Three Coulomb attractions of strengths 2, 3 and 4 between masses 1, 2 and ∞

In the 3D continuum (ħ = 1), three particles with masses 1, 2 and ∞ have
H = p₁²/2 + p₂²/4 − 2/r₁₂ − 3/r₁₃ − 4/r₂₃.
E is the bottom of the spectrum, with particle 3 fixed.

Final and intermediate bounds are rounded outwards (lower ones down, upper ones up), with their coefficients rounded in the safe direction. Gaps come from the printed bounds.

1. Pairs. If the momentum k is conjugate to a separation r, then ak² − g/r is a hydrogen atom, so at least −g²/(4a). A sum of such terms is at least the sum of their minima. If each particle splits its kinetic energy equally among its pairs, they get a = 3/8, 1/4, 1/8, and E ≥ −(4/(3/8) + 9/(1/4) + 16/(1/8))/4 = −131/3 ≥ −43.67.

2. Better shares. Each of these momenta is conjugate to its pair's separation, and is squared using p₃ as a name for −p₁ − p₂:
k₁₂ = 0.8p₁ − p₂/5, k₁₂² = 0.8p₁² + p₂²/5 − 0.16p₃²
k₁₃ = 0.97p₁ − 0.03p₃, k₁₃² = 0.97p₁² − 0.0291p₂² + 0.03p₃²
k₂₃ = 7p₂/8 − p₃/8, k₂₃² = −7p₁²/64 + 7p₂²/8 + p₃²/8
The kinetic energy is at least 0.25k₁₂² + 0.336k₁₃² + 0.239k₂₃², term by term:
p₁²: 0.8·0.25 + 0.97·0.336 − (7/64)·0.239 ≤ 1/2
p₂²: 0.2·0.25 − 0.0291·0.336 + (7/8)·0.239 ≤ 1/4
p₃²: −0.16·0.25 + 0.03·0.336 + (1/8)·0.239 ≤ 0
So E ≥ −(4/0.25 + 9/0.336 + 16/0.239)/4 ≥ −27.44.

3. Local energy. The positive ψ = exp(−4r₁₂/3 − 3r₁₃ − 8r₂₃) cancels every 1/r, and by Barta's inequality E is at least the least value of
Hψ/ψ = −4/3 − 9/2 − 16 − 4·cos θ₁ − (16/3)·cos θ₂,
where θᵢ is the triangle's angle at i. The cosine terms are largest on a line with particle 3 in the middle, where they give 16/3 + 4 = 28/3. So E ≥ −31.17.

4. A trial state. Any state's mean energy bounds E from above. Put r₁₂ = x + y, r₁₃ = x + z, r₂₃ = y + z, with volume r₁₂r₁₃r₂₃ dx dy dz. For the weight exp(−αx − βy − γz), let Π = αβγ. In units of 1/Π³, the overlap (the integral of 1) is 2(α + β + γ)(αβ + αγ + βγ) − 4Π, and the integral of 1/r₁₂ is 2α²β² + (α + β + γ)Π. By parts, ψ = e^(−F) has ⟨p²⟩ = ⟨∇²F⟩/2. Take ψ = exp(−r₁₂/2 − 2r₁₃ − 9r₂₃/2).
ψ² has (α, β, γ) = (5, 10, 13), Π = 650 and overlap 2·28·245 − 4·650 = 11120. 1/r₁₂ gives 2·50² + 18200 = 23200, 1/r₁₃ gives 2·65² + 18200 = 26650 and 1/r₂₃ gives 2·130² + 18200 = 52000.
Then p₁² gives (1/2)·23200 + 2·26650 = 64900 and p₂² gives (1/2)·23200 + (9/2)·52000 = 245600. The kinetic energy is (1/2)·64900 + (1/4)·245600 = 93850 and the net attraction is 2·23200 + 3·26650 + 4·52000 = 334350.
Multiplying the exponents by λ gives ⟨H⟩ ≤ 8.4398λ² − 30.067λ. At λ ≈ 1.781, E ≤ −30.067²/(4·8.4398) ≤ −26.77.

Result: −27.44 ≤ E ≤ −26.77. Relative to the trial state's total binding, 26.77, the gaps are 63.1% (equal shares), 2.5% (tuned shares) and 16.4% (local energy). A large basis gives −26.84 (uncertified), 0.6 above the lower bound and 0.07 below the upper.

In the trial state at λ = 1.781, ⟨p₁²⟩ ≈ 18.513, ⟨p₂²⟩ ≈ 70.057 and ⟨p₃²⟩ ≈ 81.952. The pair terms of step 2 then average:
12: 0.25·15.709 − 2·3.7158 ≈ −3.50, against the minimum −4.00
13: 0.336·18.378 − 3·4.2683 ≈ −6.63, against the minimum −6.70
23: 0.239·69.519 − 4·8.3284 ≈ −16.70, against the minimum −16.74

Second case. Three particles with masses 1, 2 and ∞ have
H = p₁²/2 + p₂²/4 − 3/r₁₂ − 1/r₁₃ − 4/r₂₃.

1. Pairs. If each particle splits its kinetic energy equally among its pairs, they get a = 3/8, 1/4, 1/8, and E ≥ −(9/(3/8) + 1/(1/4) + 16/(1/8))/4 = −39.

2. Better shares. Each of these momenta is conjugate to its pair's separation, and is squared using p₃ as a name for −p₁ − p₂:
k₁₂ = 7p₁/8 − p₂/8, k₁₂² = 7p₁²/8 + p₂²/8 − 7p₃²/64
k₁₃ = p₁, k₁₃² = p₁²
k₂₃ = 0.8p₂ − p₃/5, k₂₃² = −0.16p₁² + 0.8p₂² + p₃²/5
The kinetic energy is at least 4k₁₂²/9 + 0.15k₁₃² + 35k₂₃²/144, term by term:
p₁²: (7/8)(4/9) + 0.15 − 0.16·(35/144) = 1/2
p₂²: (1/8)(4/9) + 0.8·(35/144) = 1/4
p₃²: −(7/64)(4/9) + 0.2·(35/144) = 0
So E ≥ −(9/(4/9) + 1/0.15 + 16/(35/144))/4 ≥ −23.19.

3. Local energy. The positive ψ = exp(−2r₁₂ − r₁₃ − 8r₂₃) cancels every 1/r, and by Barta's inequality E is at least the least value of
Hψ/ψ = −3 − 1/2 − 16 − 2·cos θ₁ − 8·cos θ₂,
where θᵢ is the triangle's angle at i. The cosine terms are largest on a line with particle 3 in the middle, where they give 8 + 2 = 10. So E ≥ −29.5.

4. A trial state. Take ψ = exp(−r₁₂/2 − r₁₃ − 7r₂₃/2).
ψ² has (α, β, γ) = (3, 8, 9), Π = 216 and overlap 2·20·123 − 4·216 = 4056. 1/r₁₂ gives 2·24² + 4320 = 5472, 1/r₁₃ gives 2·27² + 4320 = 5778 and 1/r₂₃ gives 2·72² + 4320 = 14688.
Then p₁² gives (1/2)·5472 + 5778 = 8514 and p₂² gives (1/2)·5472 + (7/2)·14688 = 54144. The kinetic energy is (1/2)·8514 + (1/4)·54144 = 17793 and the net attraction is 3·5472 + 5778 + 4·14688 = 80946.
Multiplying the exponents by λ gives ⟨H⟩ ≤ 4.3869λ² − 19.957λ. At λ ≈ 2.275, E ≤ −19.957²/(4·4.3869) ≤ −22.69.

Result: −23.19 ≤ E ≤ −22.69. Relative to the trial state's total binding, 22.69, the gaps are 71.9% (equal shares), 2.2% (tuned shares) and 30.0% (local energy). A large basis gives −22.81 (uncertified).

Since ⟨k²⟩ ≥ ⟨1/r⟩², step 2 also shows that the true ground state has Σ a(⟨1/r⟩ − g/(2a))² ≤ 23.19 − 22.69 = 0.5. Hence
⟨1/r₁₂⟩ lies within √(0.5/(4/9)) of 3/(2·(4/9)), so between 2.31 and 4.44; the trial state has 3.07.
⟨1/r₁₃⟩ lies within √(0.5/0.15) of 1/(2·0.15), so between 1.50 and 5.16; the trial state has 3.24.
⟨1/r₂₃⟩ lies within √(0.5/(35/144)) of 4/(2·(35/144)), so between 6.79 and 9.67; the trial state has 8.24.